Casimir inequalities for a spin-(½, 1, ½, ½) Heisenberg strip with four sites, one triangle and one pentagon per cell

Each cell n ∈ ℤ has spins aₙ, bₙ, cₙ and dₙ of lengths ½, 1, ½ and ½ (ħ = 1), and

H = Σₙ [aₙ·bₙ + bₙ·cₙ + aₙ·cₙ + bₙ·dₙ + dₙ·bₙ₊₁ + cₙ·aₙ₊₁].

Bound the ground-state energy per cell, e, in exact rationals by adding angular momenta.

Bounds and percentage ranges are rounded outwards (lower ends down, upper ends up), but a fraction's decimal after ≈ is rounded to the nearest. The gap and percentages come from the printed bounds.

Averaged over n, let x = ⟨aₙ·bₙ + bₙ·cₙ⟩/2, y = ⟨aₙ·cₙ⟩, z = ⟨bₙ·dₙ + dₙ·bₙ₊₁⟩/2 and u = ⟨cₙ·aₙ₊₁⟩, so that e = 2x + y + 2z + u. A block here is two groups of spins, with one coupling inside each and one between them. The pairs in a group of total length A add up to [A(A + 1) − Σs(s + 1)]/2, and groups of lengths A ≥ B have a scalar product in [−B(A + 1), AB]. A block's lowest level, averaged over its images under the lattice's symmetries, is a linear inequality on the means, and a linear program combines these.

Single bonds give x ≥ −1, y ≥ −3/4, z ≥ −1 and u ≥ −3/4, so e ≥ −2 − 3/4 − 2 − 3/4 = −11/2 = −5.5.

Blocks of three spins:
- With a₁ + c₁ of length 0 or 1, b₁·(a₁ + c₁) + 2 a₁·c₁ is at least 0 − 3/2 = −3/2 or −2 + 1/2 = −3/2, so x + y ≥ −3/4 (the last optimum had −7/4).
- c₁·(b₁ + a₂) ≥ −½×(3/2 + 1), so x + u ≥ −5/4 (was −7/4).
- d₁·(b₁ + b₂) ≥ −½×(2 + 1), so z ≥ −3/4 (was −1).
Then e = (x + y) + (x + u) + 2z ≥ −3/4 − 5/4 − 3/2 = −7/2 = −3.5. An optimal point is x = −1/2, y = −1/4, z = −3/4, u = −3/4. Such blocks of four, five or six gain nothing in x, y, z and u alone.

Bring in the uncoupled p = ⟨bₙ·aₙ₊₁ + cₙ·bₙ₊₁⟩/2 and q = ⟨bₙ·bₙ₊₁⟩, which must cancel in the end:
- With c₁ + a₂ of length 0 or 1, b₁·(c₁ + a₂) + 2 c₁·a₂ is at least 0 − 3/2 = −3/2 or −2 + 1/2 = −3/2, so x + 2u + p ≥ −3/2.
- With b₁ + a₂ of length ½ or 3/2, 3 c₁·(b₁ + a₂) + b₁·a₂ is at least −9/4 − 1 = −13/4 or −15/4 + 1/2 = −13/4, so 3x + 3u + p ≥ −13/4.
- With b₁ + c₁ of length ½ or 3/2, −3 b₂·(b₁ + c₁) + 2 b₁·c₁ is at least −3/2 − 2 = −7/2 or −9/2 + 1 = −7/2, so 2x − 3p − 3q ≥ −7/2.
- With b₁ + b₂ of length 0, 1 or 2, 4 d₁·(b₁ + b₂) + b₁·b₂ is at least 0 − 2 = −2, −4 − 1 = −5 or −6 + 1 = −5, so 8z + q ≥ −5.
Then e = (x + y) + (5/12)(x + u) + (1/6)(x + 2u + p) + (1/12)(3x + 3u + p) + (1/12)(2x − 3p − 3q) + (1/4)(8z + q) ≥ −3/4 − 25/48 − 1/4 − 13/48 − 7/24 − 5/4 = −10/3 ≈ −3.3333. An optimal point is x = −1/2, y = −1/4, z = −2/3, u = −3/4, p = 1/2, q = 1/3.

Bring in the uncoupled r = ⟨cₙ·dₙ + dₙ·aₙ₊₁⟩/2 and t = ⟨aₙ·aₙ₊₁ + cₙ·cₙ₊₁⟩/2, which must cancel in the end:
- With b₁ + c₁ of length ½ or 3/2, (a₁ + d₁)·(b₁ + c₁) + b₁·c₁ is at least −1 − 1 = −2 or −5/2 + 1/2 = −2, so 2x + y + z + r ≥ −2.
- With a₁ + b₁ + a₂ of length 0, 1 or 2, 4 c₁·(a₁ + b₁ + a₂) + a₁·b₁ + a₁·a₂ + b₁·a₂ is at least 0 − 7/4 = −7/4, −4 − 3/4 = −19/4 or −6 + 5/4 = −19/4, so 5x + 4y + 4u + p + t ≥ −19/4.
- With c₁ + a₂ of length 0 or 1, (b₁ + b₂)·(c₁ + a₂) + 3 c₁·a₂ is at least 0 − 9/4 = −9/4 or −3 + 3/4 = −9/4, so 2x + 3u + 2p ≥ −9/4.
- With a₁ + b₁ of length ½ or 3/2, −3 a₂·(a₁ + b₁) + a₁·b₁ is at least −3/4 − 1 = −7/4 or −9/4 + 1/2 = −7/4, so x − 3p − 3t ≥ −7/4.
- With c₁ + a₂ of length 0 or 1, −2 d₁·(c₁ + a₂) + c₁·a₂ is at least 0 − 3/4 = −3/4 or −1 + 1/4 = −3/4, so u − 4r ≥ −3/4.
Then e = (18/41)(2x + y + z + r) + (23/164)(5x + 4y + 4u + p + t) + (1/41)(3x + 3u + p) + (7/82)(2x + 3u + 2p) + (8/123)(2x − 3p − 3q) + (23/492)(x − 3p − 3t) + (8/41)(8z + q) + (9/82)(u − 4r) ≥ −36/41 − 437/656 − 13/164 − 63/328 − 28/123 − 161/1968 − 40/41 − 27/328 = −261/82 ≈ −3.1829. An optimal point is x = −61/82, y = 1/12, z = −111/164, u = −209/492, p = 21/82, q = 17/41, r = 10/123, t = 13/164.

All two-group blocks of up to six among seven consecutive spins (ordered a₁, b₁, c₁, d₁, a₂, …), with 15 unknowns, give e ≥ −3.1105 from 12 inequalities, a separate certificate that is not printed. The uncoupled p, q, r and t were picked with hindsight, by trying subsets of the means in this program's certificate.

From above, take products of blocks in which two groups at full length are coupled to their least total spin. The projection theorem gives the moments, and a bond between blocks has their product. Periods of 1 and 2 cells were searched.
- Single spins, repeated every cell: point a₁, b₁ up and c₁, d₁ down. Then x = (1/2 − 1/2)/2 = 0, y = −1/4, z = −1/2 and u = −1/4, so e ≤ −3/2 = −1.5.
- Pairs, repeated every two cells: couple b₁ with a₁ to total spin ½, pointing up, so that ⟨a₁·b₁⟩ = −1, ⟨bᶻ₁⟩ = 2/3 and ⟨aᶻ₁⟩ = −1/6; likewise b₂ with c₂, pointing up; couple c₁ with a₂ to a singlet, so that ⟨c₁·a₂⟩ = −3/4; point d₁, d₂ down. Then x = (−2×1 + 2×0)/4 = −1/2, y = 0, z = −1/3 and u = (−3/4 + 1/36)/2 = −13/36, so e ≤ −73/36 ≈ −2.0278.
- Up to five spins, repeated every two cells: couple a₁ + d₁ (spin 1) with b₁ to a singlet, so that, for example, ⟨a₁·b₁⟩ = −1; couple c₁ with a₂ to a singlet, so that ⟨c₁·a₂⟩ = −3/4; couple b₂ with c₂ + d₂ (spin 1) to a singlet, so that, for example, ⟨b₂·c₂⟩ = −1. Then x = (−2×1 + 2×0)/4 = −1/2, y = 0, z = (−2×1 + 2×0)/4 = −1/2 and u = (−3/4 + 0)/2 = −3/8, so e ≤ −19/8 = −2.375.

Numerically, locally translation-invariant density matrices on 10 spins certify e ≥ −2.828 (1 s for the best cluster tried), and a matrix-product state of bond dimension 32 certifies e ≤ −2.754 (2 s). The gap between the rational bounds −3.1105 (from all two-group blocks) and −19/8 is 0.736, about 27% of |e| ≈ 2.754. By the numerical bounds, the rational lower bound's own error is 38 to 49% of that gap.

The matrix-product state has x = −0.5093, y = −0.0798, z = −0.6481, u = −0.3597, p = 0.0461, q = 0.4613, r = 0.0659 and t = 0.0911 (uncertified). Its excess over −261/82 is the sum of each inequality's slack times its multiplier:

inequality | slack | multiplier | product
2x + y + z + r ≥ −2 | 0.3194 | 18/41 | 0.1402
5x + 4y + 4u + p + t ≥ −19/4 | 0.5827 | 23/164 | 0.0817
3x + 3u + p ≥ −13/4 | 0.6891 | 1/41 | 0.0168
2x + 3u + 2p ≥ −9/4 | 0.2445 | 7/82 | 0.0209
2x − 3p − 3q ≥ −7/2 | 0.9592 | 8/123 | 0.0624
x − 3p − 3t ≥ −7/4 | 0.8291 | 23/492 | 0.0388
8z + q ≥ −5 | 0.2765 | 8/41 | 0.0540
u − 4r ≥ −3/4 | 0.1267 | 9/82 | 0.0139

These products, from the rounded means, add up to 0.4287.

With coupling J on the u bonds, e = 2x + y + 2z + Ju. Keep to coupled pairs. Other blocks then matter too:
- b₂·(d₁ + a₂ + c₂ + d₂) ≥ −1×(2 + 1), so x + z ≥ −3/2.

J | optimal x, y, z, u | e ≥
0 to 1 | −3/4, 0, −3/4, −1/2 | −3 − (1/2)J
1 to 4 | −1/2, −1/4, −3/4, −3/4 | −11/4 − (3/4)J